Relaxation rate of a birth–death process with cooperatively repressed production

A count n = 0, 1, 2, … rises by one at rate b(n) = 4n + 100/(n² + 16) (division + cooperatively repressed production) and falls by one at rate d(n) = 0.02n(n − 1)(n − 2) + 0.1n(n + 6) (three-body loss + recombination with an excess partner). Bound the generator's gap Δ, with no cut-off on n.

Bounds are rounded outwards (lower ones down, upper ones up), and the constant B in Hardy's inequality is rounded up. Percentages come from the printed bounds.

For any observable f, the differences f(n+1) − f(n) decay under a tridiagonal matrix whose row n is −d(n), a(n) = b(n) + d(n+1), −b(n+1). Constants drop out, so its lowest level is Δ. A positive trial vector with successive ratios v(n) gives Chen's Barta-type bound Δ ≥ inf κ(n), κ = a(n) − d(n)/v(n−1) − b(n+1)v(n).
With v = 1, κ = (3n⁶ + 13n⁵ − 52n⁴ − 3n³ − 4405n² + 6624n − 39880)/[50(n² + 2n + 17)(n² + 16)], and runs −2.93, −2.22, −1.78, −1.465, −1.09, −0.584, …. Its least value is at n = 0, and gives no bound.

From π(n+1)/π(n) = b(n)/d(n+1), the equilibrium π runs 4.1×10⁻⁶, 0.000036, 0.00022, 0.0010, 0.0037, 0.011, 0.025, 0.048, 0.079, 0.111, 0.136, 0.144, 0.134, 0.111, 0.081, 0.053, 0.031, 0.017, 0.0081, 0.0036, …, with median 11. Hardy's inequality gives Δ ≥ 1/(4B), where B is the largest product of a tail's probability and the resistance Σ1/(πb) between it and the median. From the unrounded π, the largest on each side are 4.063×10⁻⁶ × 42598 for n ≤ 0 and 0.3071 × 0.3082 for n ≥ 13. So Δ ≥ 1/(4 × 0.174) ≥ 1.43.

To force κ ≥ x, take p(n) = b(n+1)v(n) from the pivots p(n) = a(n) − x − b(n)d(n)/p(n−1). Long values of b, d and a are shown to five digits, but used unrounded:
n | b | d | a | p at x = 4.2, rounded down | at 4.3, up
0 | 6.25 | 0 | 6.95 | 2.75 | 2.65
1 | 168/17 | 0.7 | 976/85 | 4.766 | 4.572
2 | 13 | 1.6 | 15.82 | 7.255 | 6.971
3 | 16 | 2.82 | 20.48 | 10.06 | 9.708
4 | 19.125 | 4.48 | 25.825 | 13.1 | 12.7
5 | 920/41 | 6.7 | 6568/205 | 16.36 | 15.91
6 | 337/13 | 9.6 | 5099/130 | 19.81 | 19.29
7 | 384/13 | 13.3 | 47.458 | 23.42 | 22.8
8 | 33.25 | 17.92 | 56.83 | 27.18 | 26.4
9 | 3592/97 | 23.58 | 67.431 | 31.1 | 30.06
10 | 1185/29 | 30.4 | 4603/58 | 35.21 | 33.74
11 | 6128/137 | 38.5 | 92.730 | 39.62 | 37.39
12 | 48.625 | 48 | 107.645 | 44.53 | 40.93
13 | 1944/37 | 59.02 | 124.22 | 50.38 | 44.16
14 | 2993/53 | 71.68 | 142.57 | 58.02 | 46.61
15 | 60.415 | 86.1 | 162.81 | 68.96 | 46.92
16 | 4377/68 | 102.4 | 185.07 | – | 40.29
17 | 4168/61 | 120.7 | 209.45 | – | 0.4526
18 | 1229/17 | 141.12 | 236.07 | – | −22309
As p(15) ≥ b(16), continue with v = 1. Then κ(16 + j) − 4.2 ≥ (3j⁶ + 301j⁵ + 12298j⁴ + 261849j³ + 3047529j² + 18153920j + 42059800)/[50(j² + 32j + 272)(j² + 34j + 305)] ≥ 0, so Δ ≥ 4.2. The pivot −22309 shows that a finite block has a level at or below 4.3, so Δ ≤ 4.3.

The same two tests, with x optimized:
pivots kept | tail v | Δ ≥ | Δ ≤ | width over the best upper bound | seconds
3 | 1 | none | 5.31 | – | 0.2
7 | 1 | none | 4.83 | – | 0.2
10 | 1 | 1.88 | 4.69 | 66% | 0.2
14 | 1 | 4.02 | 4.45 | 10% | 0.2
17 | 1 | 4.262 | 4.315 | 1.2% | 0.2
21 | 1 | 4.27988 | 4.28107 | 0.028% | 0.2
24 | 1 | 4.28011 | 4.28015 | <0.001% | 0.2

So 4.28011 ≤ Δ ≤ 4.28015, a width of under 0.001% of the upper bound. Hardy reaches 33% of that bound. The test function n has ⟨b⟩/Var n ≈ 45.49/7.674, about 1.38 times that bound (uncertified).